Order of two Bloch levels at Γ in a face-centred cubic lattice with space group F4̄3m

A particle in the infinite continuum has H = −∇² + V, with

V = −3 C₁ − 0.8 C₂ − 0.8 C₃
C₁ = sin x sin y sin z
C₂ = cos 2x + cos 2y + cos 2z
C₃ = cos 3x cos y cos z + cyclic

Lengths are in units of a/2π and energies of (2πħ/a)²/2m, for a cube of side a. Reciprocal vectors G = (h, j, l) have integer entries that are all even or all odd, and |G|² = h² + j² + l².

At Bloch vector k = (0, 0, 0), sector A is even under (x, y, z) → (−y, −x, z), (−z, y, −x) and (z, y, x). Sector B is even under (x, −y, −z), and odd under (z, y, x). Bound their lowest levels, E_A and E_B, and Δ = E_B − E_A. “+ cyclic” adds the two images, under x → y → z → x, of all the terms before it in its sum.

Bounds are rounded outwards (lower ones down, upper ones up). Percentages and bounds on Δ come from the printed numbers.

Term by term V ≥ −(3×1 + 0.8×3 + 0.8×3) = −7.8, and subdividing the cell proves V ≥ v = −4.81.

Sector A has symmetrized waves of kinetic energy 0, 3, 3, …, of which nine are needed.

function | kinetic energy t | mean square
f₁ = 1 | 0 | 1
f₂ = sin x sin y sin z | 3 | 1/8
f₃ = cos 2x + cos 2y + cos 2z | 4 | 3/2
f₄ = cos(2x + 2y) + cos(2x − 2y) + cyclic | 8 | 3
f₅ = cos 3x cos y cos z + cyclic | 11 | 3/8
f₆ = sin 3x sin y sin z + cyclic | 11 | 3/8
f₇ = cos 2x cos 2y cos 2z | 12 | 1/8
f₈ = sin 2x sin 2y sin 2z | 12 | 1/8
f₉ = sin 4x sin 2y sin 2z + cyclic | 24 | 3/8

C₁f₁ = f₂
C₂f₁ = f₃
C₃f₁ = f₅
Vf₁ = −3 f₂ − 0.8 f₃ − 0.8 f₅
C₁f₂ = (1/8) f₁ − (1/8) f₃ + (1/16) f₄ − (1/8) f₇
C₂f₂ = −(3/2) f₂ + (1/2) f₆
C₃f₂ = −(3/8) f₈ + (1/8) f₉
Vf₂ = −0.375 f₁ + 1.2 f₂ + 0.375 f₃ − 0.1875 f₄ − 0.4 f₆ + 0.375 f₇ + 0.3 f₈ − 0.1 f₉

So f₁ has energy θ = 0, and squared couplings (after normalization) w₂ = 3²/8 = 1.125, w₃ = 0.8²×(3/2) = 0.96 and w₅ = 0.8²×(3/8) = 0.24. Orthogonal to f₁ and f₂, H ≥ t + v ≥ 3 − 4.81 = −1.81. So E = −1.82 is a lower bound if the Schur complement of H − E on f₁ and f₂ is nonnegative. Each other function lowers that by at most the product of its couplings over t + v − E, which leaves [[a, b], [b, c]], with
a = 1.82 − 0.96/1.01 − 0.24/8.01 ≥ 0.839
c = 0.7525 − 0.2109375/1.01 − (27/256)/5.01 − 0.06/8.01 − (369/12800)/9.01 − 0.00375/21.01 ≥ 0.511
|b| = |−0.375 + 0.45/1.01| ≤ 0.071
As a > 0 and ac ≥ b², E_A ≥ −1.82. From above, f₁ + u f₂ has energy (−0.75 u + 0.525 u²)/(1 + 0.125 u²), and u = 0.67 gives E_A ≤ −0.25.

Sector B starts at t = 4, 8, 11, …, of which 15 are needed.

function | t | mean square
g₁ = cos 2x − cos 2z | 4 | 1
g₂ = cos 2x cos 2y − cos 2y cos 2z | 8 | 1/2
g₃ = cos 3x cos y cos z − cos x cos y cos 3z | 11 | 1/4
g₄ = sin 3x sin y sin z − sin x sin y sin 3z | 11 | 1/4
g₅ = cos 4x − cos 4z | 16 | 1
g₆ = cos 3x cos 3y cos z − cos x cos 3y cos 3z | 19 | 1/4
g₇ = sin 3x sin 3y sin z − sin x sin 3y sin 3z | 19 | 1/4
g₈ = cos 4x cos 2y − cos 2y cos 4z | 20 | 1/2
g₉ = cos 4x cos 2z − cos 2x cos 4z | 20 | 1/2
g₁₀ = cos 4x cos 2y cos 2z − cos 2x cos 2y cos 4z | 24 | 1/4
g₁₁ = sin 4x sin 2y sin 2z − sin 2x sin 2y sin 4z | 24 | 1/4
g₁₂ = cos 5x cos y cos z − cos x cos y cos 5z | 27 | 1/4
g₁₃ = sin 5x sin y sin z − sin x sin y sin 5z | 27 | 1/4
g₁₄ = sin 4x sin 4y sin 2z − sin 2x sin 4y sin 4z | 36 | 1/4
g₁₅ = sin 6x sin 2y sin 2z − sin 2x sin 2y sin 6z | 44 | 1/4

C₁g₁ = (1/2) g₄
C₂g₁ = g₂ + (1/2) g₅
C₃g₁ = −(1/2) g₃ + (1/2) g₆ + (1/2) g₁₂
Vg₁ = −0.8 g₂ + 0.4 g₃ − 1.5 g₄ − 0.4 g₅ − 0.4 g₆ − 0.4 g₁₂
C₁g₄ = (1/8) g₁ − (1/8) g₂ − (1/8) g₅ + (1/8) g₈ + (1/8) g₉ − (1/8) g₁₀
C₂g₄ = −g₄ + (1/2) g₇ + (1/2) g₁₃
C₃g₄ = −(3/8) g₁₁ + (1/8) g₁₄ + (1/8) g₁₅
Vg₄ = −0.375 g₁ + 0.375 g₂ + 0.8 g₄ + 0.375 g₅ − 0.4 g₇ − 0.375 g₈ − 0.375 g₉ + 0.375 g₁₀ + 0.3 g₁₁ − 0.4 g₁₃ − 0.1 g₁₄ − 0.1 g₁₅

Here θ = 4, and w₂ = 0.8²/2 = 0.32, w₃ = 0.4²/4 = 0.04, w₄ = 1.5²/4 = 0.5625, w₅ = 0.4² = 0.16, w₆ = 0.4²/4 = 0.04 and w₁₂ = 0.4²/4 = 0.04. Keeping g₁ and g₄, with E = 2.88 below 8 − 4.81:
a = 1.12 − 0.32/0.31 − 0.04/3.31 − 0.16/8.31 − 0.04/11.31 − 0.04/19.31 ≥ 0.05
c = 2.23 − 0.0703125/0.31 − 0.140625/8.31 − 0.04/11.31 − 0.140625/12.31 − (369/6400)/16.31 − 0.04/19.31 − 0.0025/28.31 − 0.0025/36.31 ≥ 1.965
|b| = |−0.375 + 0.15/0.31 + 0.15/8.31| ≤ 0.127
As a > 0 and ac ≥ b², E_B ≥ 2.88. From above, g₁ + u g₄ has energy (4 − 0.75 u + 2.95 u²)/(1 + 0.25 u²), and u = 0.19 gives E_B ≤ 3.93.

So far 3.13 ≤ Δ ≤ 5.75, which already puts A lower. Now let P project on a sector's n functions of least kinetic energy, listed above or not. Ritz's upper bound ignores the rest. Schur's lower bound keeps the couplings to them, but lowers V to −4.81 among them. Aronszajn's lowers W = V + 4.81 ≥ 0 to WP(PWP)⁻¹PW, and also bounds the second level, which Temple's inequality needs.

sector | n | Ritz (upper) | Schur | Aronszajn | Temple | (upper − best lower)/splitting | time
A | 1 | 0.00 | −2.44 | −2.17 | no bound | 51% | 3 ms
A | 3 | −0.25 | −1.56 | −1.25 | −2.44 | 23% | 3 ms
A | 7 | −0.4174 | −0.4212 | −0.4210 | −0.4430 | 0.084% | 3 ms
A | 19 | −0.420137 | −0.420193 | −0.420191 | −0.421001 | 0.0013% | 3 ms
B | 1 | 4.00 | 2.85 | 2.91 | −16.01 | 26% | 3 ms
B | 4 | 3.859 | 3.835 | 3.836 | 3.807 | 0.54% | 3 ms
B | 10 | 3.8454 | 3.8427 | 3.8427 | 3.8335 | 0.063% | 3 ms
B | 24 | 3.8432201 | 3.8432126 | 3.8432126 | 3.8431494 | 0.00018% | 6 ms

Hence 4.2633496 ≤ Δ ≤ 4.2634111, and A is lower. Among all the levels at this k (uncertified), E_A is band 1 and E_B is shared by bands 10 and 11.

First-order perturbation theory gives Δ = 4. Second order gives 0 − 1.125/3 − 0.96/4 − 0.24/11 ≈ −0.6368 for A, which is provably too low, by about 5.1% of |Δ|. For B it gives 4 − 0.32/4 − 0.6025/7 − 0.16/12 − 0.04/15 − 0.04/23 ≈ 3.8162, which is provably too low, by about 0.63% of |Δ|.

Against E_A ≈ −0.420186 (from a more precise calculation), at n = 7 the Ritz value, −0.417442, is 0.002744 too high and the Schur bound, −0.421177, is 0.000991 too low. The omitted part of the state has mean kinetic energy 18 and mean potential −0.6 (uncertified), where the bound assumes −4.81. Giving every omitted function the least of their kinetic energies, 12, makes the Schur bound −0.424225, which multiplies its error by 4.1. Using the floor −7.8 instead makes the Schur bound −0.422523, which multiplies its error by 2.4.